Exactly solvable pieces for the spin-1/2 Heisenberg model on a modulated body-centred cubic lattice, J = (1, 1/4)

Spins 1/2 sit on an infinite body-centred cubic lattice with a periodic pattern of couplings. Its 3D cell has one site (A), and A(0,1,0) is A shifted by (0,1,0) cells. Each cell's four bonds form two symmetry classes:
class 1, J₁ = 1: A–A(0,1,0), A–A(0,0,1) (making sheets)
class 2, J₂ = 1/4: A–A(1,0,0), A–A(1,1,1) (making sheets)
H = Σ J Sᵢ·Sⱼ counts each bond once, with ħ = 1. Bound the ground-state energy per site, e.

Decimal bounds are rounded outwards (lower ones down, upper ones up). Gaps and percentages come from the printed numbers.

Let cₖ be the mean of ⟨S·S⟩ over class k. The classes have 2 and 2 bonds per site, so e = 2c₁ + (1/2)c₂. An operator inequality on a small piece, averaged over its symmetry copies, constrains c₁ and c₂ in any state. Minimizing e under such constraints gives a lower bound. A piece's sites are numbered as listed, and a sum of spins shares its letter with its quantum number.

Single bonds allow −3/4 ≤ c₁, c₂ ≤ 1/4, so e ≥ −15/8, with the optimum c = (−3/4, −3/4).

Stars.
(a) On the four-arm star {A, A(0,1,0), A(0,−1,0), A(0,0,1), A(0,0,−1)}, K = S₂+S₃+S₄+S₅ and T = S₁+K give S₁·K = (1/2)T(T+1) − (1/2)K(K+1) − 3/8, with minimum −3/2 at (K, T) = (2, 3/2) (next −1 at (1, 1/2), then 0 at (0, 1/2)). Its four bonds of class 1 give 4c₁ ≥ −3/2, which the last optimum's −3 violates.
(b) On the eight-arm star {A, A(1,0,0), A(−1,0,0), A(0,1,0), A(0,−1,0), A(0,0,1), A(0,0,−1), A(1,1,1), A(−1,−1,−1)}, K = S₂+…+S₉ and T = S₁+K give S₁·K = (1/2)T(T+1) − (1/2)K(K+1) − 3/8, with minimum −5/2 at (K, T) = (4, 7/2) (next −2 at (3, 5/2), then −3/2 at (2, 3/2)). Its bonds 1–4, 1–5, 1–6, 1–7 (class 1) and 1–2, 1–3, 1–8, 1–9 (class 2) give 4c₁ + 4c₂ ≥ −5/2, which the last optimum's −6 violates.
By (a) and (b), e = (3/8)(4c₁) + (1/8)(4c₁ + 4c₂) ≥ −9/16 − 5/16 = −7/8, now at c = (−3/8, −1/4).

Complete multipartite pieces.
(c) On the square {A, A(0,1,1), A(0,1,0), A(0,0,1)} (opposite corners first), K = S₁+S₂, L = S₃+S₄ and T = K+L give K·L = (1/2)T(T+1) − (1/2)L(L+1) − (1/2)K(K+1), with minimum −2 at (K, L, T) = (1, 1, 0) (next −1 at (1, 1, 1)). Its four bonds of class 1 give 4c₁ ≥ −2, which the last optimum's −3/2 satisfies.
They gain nothing, as c = (−3/8, −1/4) still satisfies all 5 inequalities kept for these pieces. The others aren't listed here.

Trial states give upper bounds.
Put A up, reversing with each step along the first, second or third axis. Then 2 of 2 and 2 of 2 bonds are antiparallel, so c = (−1/4, −1/4) and e ≤ −5/8 = −0.625.
On each antiparallel bond of class 1, with i up and j down, now apply exp(−2iθ SˣᵢSʸⱼ), and write s = sin θ, u = cos θ. These gates commute, and a partner of spin S shortens a site's mean spin by u^(2S). Summing 2S over a site's partners gives m = 4. With g = uᵐ⁻¹, a gated bond's ⟨S·S⟩ is multiplied by gᵢgⱼ + s(gᵢ + gⱼ), and any other's by u^(2S) for each partner that its ends don't share:
  c₁ = −(1/4)u⁶ − (1/2)su³
  c₂ = −(1/4)u⁸
At s = 0.22, c ≈ (−0.3175, −0.2050) and e ≤ −0.7375.

Each row keeps the pieces above it, except in the last column. Gaps run from the exact fractions above to the −0.7375 of the gated state, relative to its magnitude.
pieces added | inequalities kept for these pieces (the strongest for each left side) | e ≥ | gap | e ≥ from these and single bonds
single bonds | 4 | −1.8750 | 154% | −1.8750
stars | 7 | −0.8750 | 19% | −0.8750
complete multipartite pieces | 5 | −0.8750 | 19% | −1.1250
The last column also rests on:
  4c₁ + 2c₂ ≥ −5/2, from equal weights on the complete bipartite graph of 2 + 3 sites {A, A(0,1,1), A(−1,0,0), A(0,1,0), A(0,0,1)}
  for complete multipartite pieces, e = (1/4)(4c₁) + (1/4)(4c₁ + 2c₂) ≥ −1/2 − 5/8 = −9/8
Of the inequalities kept in all rows together, eight aren't printed above, as no bound in the table needs them.

So −0.8750 ≤ e ≤ −0.7375. The gated state leaves slack 0.2300 in (a) and 0.4100 in (b). Multiplied by 3/8 and 1/8, that is 63% and 37% of the gap of 0.1375. With e ≤ −0.7375, single bonds and the lettered inequalities force −0.375 ≤ c₁ ≤ −0.283; −0.342 ≤ c₂ ≤ 0.025. Separable pairs have c₁ ≥ −1/4, so there are entangled bonds in class 1.

Varying J₂ alone also uses:
  4c₂ ≥ −3/2, from equal weights on the four-arm star {A, A(1,0,0), A(−1,0,0), A(1,1,1), A(−1,−1,−1)}
The bound is then a broken line:
J₂ | optimal c | e ≥
0 to 1 | (−3/8, −1/4) | −3/4 − (1/2)J₂
1 to 2 | (−1/4, −3/8) | −1/2 − (3/4)J₂